Closed-form bounds for a benzenoid C₃₃H₁₉ radical of eight rings in the Hubbard model

The molecule is C₃₃H₁₉, with the SMILES [CH]1C=C2C(=CC3=CC4=CC=C5C=CC6=CC=CC=C6C5=C4C4=C3C2=CC=C4)C2=CC=CC=C12. Its 33 carbons, numbered in that order, have one π orbital each, and the 40 bonds are 1–2–…–27, 28–29–30–31–32–33, 1–33, 3–24, 4–28, 6–23, 8–21, 11–20, 14–19, 22–27 and 28–33. The Hamiltonian is H = −t Σ hᵢⱼ + U Σ nᵢ↑nᵢ↓, where hᵢⱼ = Σσ (c†ᵢσ cⱼσ + h.c.) hops along a bond. Here t = 1 and U = 4, so energies are in units of t.

We bracket E₀, the lowest energy of this finite lattice model with 33 π electrons, from the bond graph and its spectrum. Working figures are rounded, while bounds come from interval arithmetic.

Bounds are rounded outwards (lower ones down, upper ones up), and working figures to the nearest. Gaps and percentages come from the printed bounds.

The graph is bipartite, with the 17 atoms 1, 3, 5, 7, 9, 11, 13, 15, 17, 19, 21, 23, 25, 27, 28, 30 and 32 on one sublattice and 16 on the other, so by Lieb's theorem the ground state has spin 1/2. Its adjacency matrix A has one zero eigenvalue, and the others are ±x, where y = x² solves y¹⁶ − 40y¹⁵ + 719y¹⁴ − … + 7767 = 0. So x = 2.6195, 2.4502, 2.2452, 2.0040, 1.7641, 1.7415, 1.5159, 1.3844, 1.3444, 1.2351, 1.1414, 1.0372, 0.7979, 0.7525, 0.6559 and 0.6115. Dropping the repulsion gives E₀ ≥ −2Σx ≥ −46.602.

At half filling the repulsion equals 2Σ(nᵢ − 1)². Give each atom all of its repulsion and half of each hop. Its d neighbours act as one orbital with hopping √d/2, so that star's lowest energy is 1 − √(1 + d). With 19 of degree 2 and 14 of degree 3, E₀ ≥ −19×0.7321 − 14×1.0000 = −27.9099.

Langer and Mattis's bound splits H − 33 by spin, into two copies of Tσ + Σsᵢ(nᵢσ − ½), where Tσ is one spin's hopping and sᵢ = 2nᵢ,−σ − 1 = ±1 is conserved. With s the diagonal matrix of those signs, each is at least −½tr√(A² + 1 − (As + sA)). Changing sign on one sublattice reverses only the last term, so by concavity it can be dropped:
E₀ ≥ 33 − tr√(A² + 1) ≈ 33 − 2(2.8039 + 2.6464 + 2.4578 + 2.2396 + 2.0278 + 2.0082 + 1.8160 + 1.7078 + 1.6755 + 1.5892 + 1.5175 + 1.4408 + 1.2793 + 1.2515 + 1.1959 + 1.1721) − 1 = −25.6586, and the certified bound is E₀ ≥ −25.659.

Counting closed walks avoids the eigenvalues. From tr A² = 80, Jensen's inequality gives E₀ ≥ 33 − 33√(80/33 + 1) ≥ −28.066. The graph has 40 bonds, 61 two-bond paths, 95 three-bond paths, 14 three-armed stars and eight 6-cycles, so tr A⁴ = 2×40 + 4×61 = 324 and tr A⁶ = 2×40 + 12×61 + 6×95 + 12×14 + 12×8 = 1646. The Gauss rule with these moments of y = x² has nodes at the roots of 2146y² − 14199y + 13352, 1.1351 and 5.4814, with weights 23.2119 and 9.7881. It can only overestimate √(y + 1), whose fourth derivative is negative, so E₀ ≥ −25.837, which recovers 93% of the 2.407 that Jensen lost.

For upper bounds, let the two spins fill the negative levels of −A with opposite staggered potentials ±Δ. At Δ = 1.5, with ω = √(x² + Δ²), each eigenvalue ±x contributes −x²/ω to the hopping energy and Δ/ω to the total staggered moment.

x | eigenvalues | ω | x²/ω | Δ/ω
2.6195 | 2 | 3.0186 | 2.2732 | 0.4969
2.4502 | 2 | 2.8729 | 2.0897 | 0.5221
2.2452 | 2 | 2.7002 | 1.8669 | 0.5555
2.0040 | 2 | 2.5032 | 1.6044 | 0.5992
1.7641 | 2 | 2.3156 | 1.3439 | 0.6478
1.7415 | 2 | 2.2984 | 1.3195 | 0.6526
1.5159 | 2 | 2.1326 | 1.0775 | 0.7034
1.3844 | 2 | 2.0412 | 0.9389 | 0.7349
1.3444 | 2 | 2.0143 | 0.8973 | 0.7447
1.2351 | 2 | 1.9431 | 0.7851 | 0.7720
1.1414 | 2 | 1.8849 | 0.6912 | 0.7958
1.0372 | 2 | 1.8237 | 0.5899 | 0.8225
0.7979 | 2 | 1.6990 | 0.3747 | 0.8829
0.7525 | 2 | 1.6782 | 0.3374 | 0.8938
0.6559 | 2 | 1.6371 | 0.2628 | 0.9163
0.6115 | 2 | 1.6199 | 0.2308 | 0.9260
0.0000 | 1 | 1.5000 | 0.0000 | 1.0000

The hopping energy is −33.3664, and the moment per atom is m = 0.73736. Each atom's double occupancy is (1 − mᵢ²)/4, and uneven moments only lower the total, so this spin-density wave's repulsion is at most 33(1 − m²) ≈ 15.0579, and E₀ ≤ −18.308. A self-consistent unrestricted determinant reaches −18.361, with |n↑ − n↓| = 0.78 (7), 0.77 (1, 5, 9, 10, 12, 13, 15, 25, 27, 32), 0.76 (2, 16, 17, 18, 26, 29, 30, 31), 0.68 (3, 4, 20, 21, 24, 28) and 0.67 (6, 8, 11, 14, 19, 22, 23, 33) on the atoms in brackets.

A product of singlets puts the six-electron ground state on the hexagons {1, 2, 3, 4, 28, 33}, {8, 9, 10, 11, 20, 21}, {14, 15, 16, 17, 18, 19} and {22, 23, 24, 25, 26, 27} (at most −3.6687 each) and the two-electron one on 6–7, 12–13, 29–30 and 31–32 (2 − √8 = −0.8284 each), and leaves one electron on atom 5. The other 12 bonds average to zero, so E₀ ≤ −17.988.

With the unrestricted determinant, −25.659 ≤ E₀ ≤ −18.361, a gap of 40% of that state's binding energy from separate atoms. Redoing the closed-form constructions at other U gives:

U | E₀ ≥ | ≤ spin-density wave | ≤ product of singlets | gap to the best of these
0.5 | −42.810 | −42.480 | −36.163 | 0.78%
1 | −39.424 | −38.359 | −32.650 | 2.8%
2 | −33.742 | −30.172 | −26.581 | 12%
8 | −16.720 | −9.758 | −10.080 | 66%
16 | −9.450 | −4.968 | −5.226 | 81%